Weighted cluster bounds for the extended Hubbard model on the simple hexagonal lattice at n = 1

Spin-½ electrons move on an infinite three-dimensional lattice. The bond vectors, in the lattice basis, are of two types:
  α: (1,0,0), (0,1,0), (1,1,0), with t = 1, V = 1.5
  β (between layers): (0,0,1), with t = 0.5, V = 0.75
Each site has eight bonds.

  H = Σ_bonds [−t T_ij + V q_i q_j] + Σ_sites (U/2) q_i²,

with T_ij = Σ_σ (c†_iσ c_jσ + h.c.) and q_i = n_i − 1. Here U = 8. There is n = 1 electron per site, and e is the ground-state energy per site. How well do clusters of 2 to 9 sites bound e from below?

Bounds are rounded outwards (lower ones down, upper ones up), and levels are rounded down unless marked “about”. Unless stated otherwise, gaps and percentages come from the printed numbers.

Single bonds. Sharing each site's terms equally among its bonds writes H as a sum of two-site operators h.
  α, 3 per cell: h = −T_12 + 1.5 q_1 q_2 + 0.5(q_1² + q_2²). Its covalent and even ionic singlets form [[0, −2], [−2, −0.5]]. With N = 0 to 4 electrons the lowest levels are 2.5, −0.5, −0.25 − 0.25√65 ≥ −2.2656, −0.5 and 2.5.
  β, 1 per cell: h = −0.5 T_12 + 0.75 q_1 q_2 + 0.5(q_1² + q_2²). Its covalent and even ionic singlets form [[0, −1], [−1, 0.25]]. The levels are 1.75, 0, 0.125 − 0.125√65 ≥ −0.8828, 0 and 1.75.
The minima add, so e ≥ 3 × (−2.2656) − 0.8828 = −7.6796.

Upper bounds come from trial states. Uncorrelated sites, filled at random so as to minimize just the on-site terms, have energy 0. A Hartree–Fock state in a tripled cell (local spins up to 0.42, hardly any net spin) gives e ≤ −0.6378. Separate rods holding 7/12 of the bonds, in matrix-product states of bond dimension 50, give e ≤ −0.5635. A gap is the distance from a lower bound to −0.6378, relative to the energy 0.6378 gained over the uncorrelated sites.

Anderson's clusters. Averaging a ground state over the lattice's symmetries keeps its energy and gives equivalent terms equal means. So if a cluster operator h has the same total coefficient, for each type of term, as one cell of H − μ Σ q_i, then e = ⟨h⟩, which is at least the lowest level λ of h over all sectors of particle number and Sᶻ. Each bound has its own best μ, and a cluster's means refer to a mixture of the lowest states of h with the right density. The table gives the lower bound on e when each total is shared equally, and when the shares are optimized. Sites are named by position, so 100 is the site at (1,0,0).
row | sites | shape | bonds | largest sector | equal weights | optimized | gap | seconds
(a) | 000 001 010 | path | 1α 1β | 9 | −7.0260 | −6.3342 | 893% | <0.1
(b) | 000 001 010 110 | triangle, one dangling site | 3α 1β | 36 | −3.1937 | −2.6953 | 323% | <0.1
(c) | 000 001 010 100 110 | two triangles, one dangling site | 5α 1β | 100 | −2.5028 | −2.1222 | 233% | 0.2
(d) | 000 001 010 011 110 111 | two triangles, three 4-rings | 6α 3β | 400 | −2.4817 | −2.4817 | 289% | <0.1
(e) | 001 010 011 021 111 121 | three triangles, one dangling site | 7α 1β | 400 | −2.5111 | −1.8989 | 198% | 0.5
(f) | 000 001 010 011 100 110 111 | three triangles, three 4-rings | 8α 3β | 1225 | −2.2671 | −1.9320 | 203% | 2
(g) | 001 011 101 110 111 121 211 | four triangles, one dangling site | 9α 1β | 1225 | −2.3610 | −1.6809 | 164% | 1
(h) | 001 011 101 110 111 121 211 221 | six triangles, one dangling site | 12α 1β | 4900 | −2.3382 | −1.4715 | 131% | 3
(i) | 001 011 101 110 111 112 121 211 221 | six triangles, two dangling sites | 12α 2β | 15876 | −2.0772 | −1.3627 | 114% | 26
With equal weights (e) and (h) each lose to some smaller cluster. Optimized, (e) with 6 sites beats every equal-weight row. At equal size, optimized (e) beats (d) and (g) beats (f) despite having fewer bonds.

Number the sites as listed, from 1. Row (a) has bonds α 13, β 12. Its optimized weights, at μ = 0, round to
  h = −3 T_13 − 0.5 T_12 + 1.87 q_1² + 0.05 q_2² + 2.08 q_3² + 4.5 q_1 q_3 + 0.75 q_1 q_2.
With 0, 1, 2, … electrons the lowest levels are about 9.25, −0.63, −6.336, −6.332, −6.336, −0.63, 9.25. The proved minimum gives e ≥ −6.3359. A separate certificate, not shown, has less rounded coefficients, and its own minimum over all particle numbers gives −6.3342.

Row (c) has bonds α 13 14 15 35 45, β 12. Its optimized weights, at μ = 0.68, round to
  h = −1.37(T_13 + T_14)/2 − 0.77 T_15 − 0.86(T_35 + T_45)/2 − 0.5 T_12 + 2.36 q_1² + 0.23 q_2² + 0.65(q_3² + q_4²)/2 + 0.76 q_5² + 2.26(q_1 q_3 + q_1 q_4)/2 + 1.58 q_1 q_5 + 0.66(q_3 q_5 + q_4 q_5)/2 + 0.75 q_1 q_2 − 0.36 q_1 + 0.15 q_2 − 0.1(q_3 + q_4)/2 − 0.37 q_5.
The levels are about 9.93, 2.24, −1.72, −2.124, −2.121, −2.124, −2.121, −1.86, −1.28, 1.65, 8.57. The proved minimum gives e ≥ −2.1243. A separate certificate with less rounded coefficients gives −2.1222.

Row (e) has bonds α 13 15 34 35 36 46 56, β 23. Its optimized weights, at μ = 0.47, round to
  h = −1.04(T_13 + T_34)/2 − 0.33(T_15 + T_46)/2 − 1.36(T_35 + T_36)/2 − 0.27 T_56 − 0.5 T_23 + 0.49(q_1² + q_4²)/2 + 0.14 q_2² + 2.47 q_3² + 0.9(q_5² + q_6²)/2 + 1.89(q_1 q_3 + q_3 q_4)/2 + 0.26(q_1 q_5 + q_4 q_6)/2 + 2.18(q_3 q_5 + q_3 q_6)/2 + 0.17 q_5 q_6 + 0.75 q_2 q_3 − 0.02(q_1 + q_4)/2 + 0.07 q_2 − 0.27 q_3 − 0.25(q_5 + q_6)/2.
The levels are about 9.72, 1.87, −1.80, −1.861, −1.887, −1.900, −1.899, −1.886, −1.895, −1.81, −1.58, 1.48, 8.78. The proved minimum gives e ≥ −1.9004. A separate certificate with less rounded coefficients gives −1.8989.

Row (h) has bonds α 12 13 15 25 26 35 37 56 57 58 68 78, β 45. In its certificate, at μ = 0.32, h is the sum over rows of the coefficient times the average of the operators.
operators | equal share | mean at equal shares (uncertified) | optimized coefficient, rounded
T_ij on α bonds, total −3:
  T_12, T_13, T_26, T_37, T_68, T_78 | 1/2 | 1.17 | −0.29
  T_15, T_25, T_35, T_56, T_57, T_58 | 1/2 | 0.32 | −2.71
q_i², total 4:
  q_1², q_2², q_3², q_6², q_7², q_8² | 3/4 | 0.35 | 1.02
  q_4² | 1/8 | 0.46 | 0.11
  q_5² | 1/8 | 0.46 | 2.87
q_i q_j on α bonds, total 4.5:
  q_1 q_2, q_1 q_3, q_2 q_6, q_3 q_7, q_6 q_8, q_7 q_8 | 1/2 | −0.17 | 0.57
  q_1 q_5, q_2 q_5, q_3 q_5, q_5 q_6, q_5 q_7, q_5 q_8 | 1/2 | −0.01 | 3.93
q_i, total −0.32:
  q_1, q_2, q_3, q_6, q_7, q_8 | 3/4 | −0.02 | −0.22
  q_4 | 1/8 | 0.21 | 0.03
  q_5 | 1/8 | −0.06 | −0.13
The terms that leave no choice add −0.5 T_45 + 0.75 q_4 q_5.
The levels are about 9.57, 1.67, −1.28, −1.32, −1.39, −1.42, −1.473, −1.471, −1.471, −1.467, −1.475, −1.476, −1.463, −1.42, −1.41, 1.29, 8.93. The proved minimum gives e ≥ −1.4761. A separate certificate with less rounded coefficients gives −1.4715. Equal weights let ⟨T_12⟩ exceed ⟨T_15⟩ by 0.85, and the optimum brings both to about 0.66.

Reweighting (h) gains 0.8667, or 51% of its gap at equal weights. By the unrounded bounds of separate runs, reweighting only T_ij gives 59% of that gain, only q_i q_j gives 27%, only q_i gives 10% and only q_i² gives 3%. Reweighting all but T_ij gives 47%, all but q_i q_j gives 84%, all but q_i gives 99% and all but q_i² gives 61%.

The gap 0.8337 of (h) splits among the terms of H by the difference of their uncertified means:
term | coefficient per site | mean in the bound | in the best trial state | part of the gap
T_ij on α bonds | −3 | 0.6598 | 0.3490 | 0.932
T_ij on β bonds | −0.5 | 0.7850 | 0.1569 | 0.314
q_i² | 4 | 0.3059 | 0.1466 | −0.637
q_i q_j on α bonds | 4.5 | −0.0558 | −0.0212 | 0.156
q_i q_j on β bonds | 0.75 | −0.0966 | −0.0041 | 0.069

Result: −1.3627 ≤ e ≤ −0.6378, a gap of 114%. The lower bound comes from row (i), by a separate certificate that is not shown.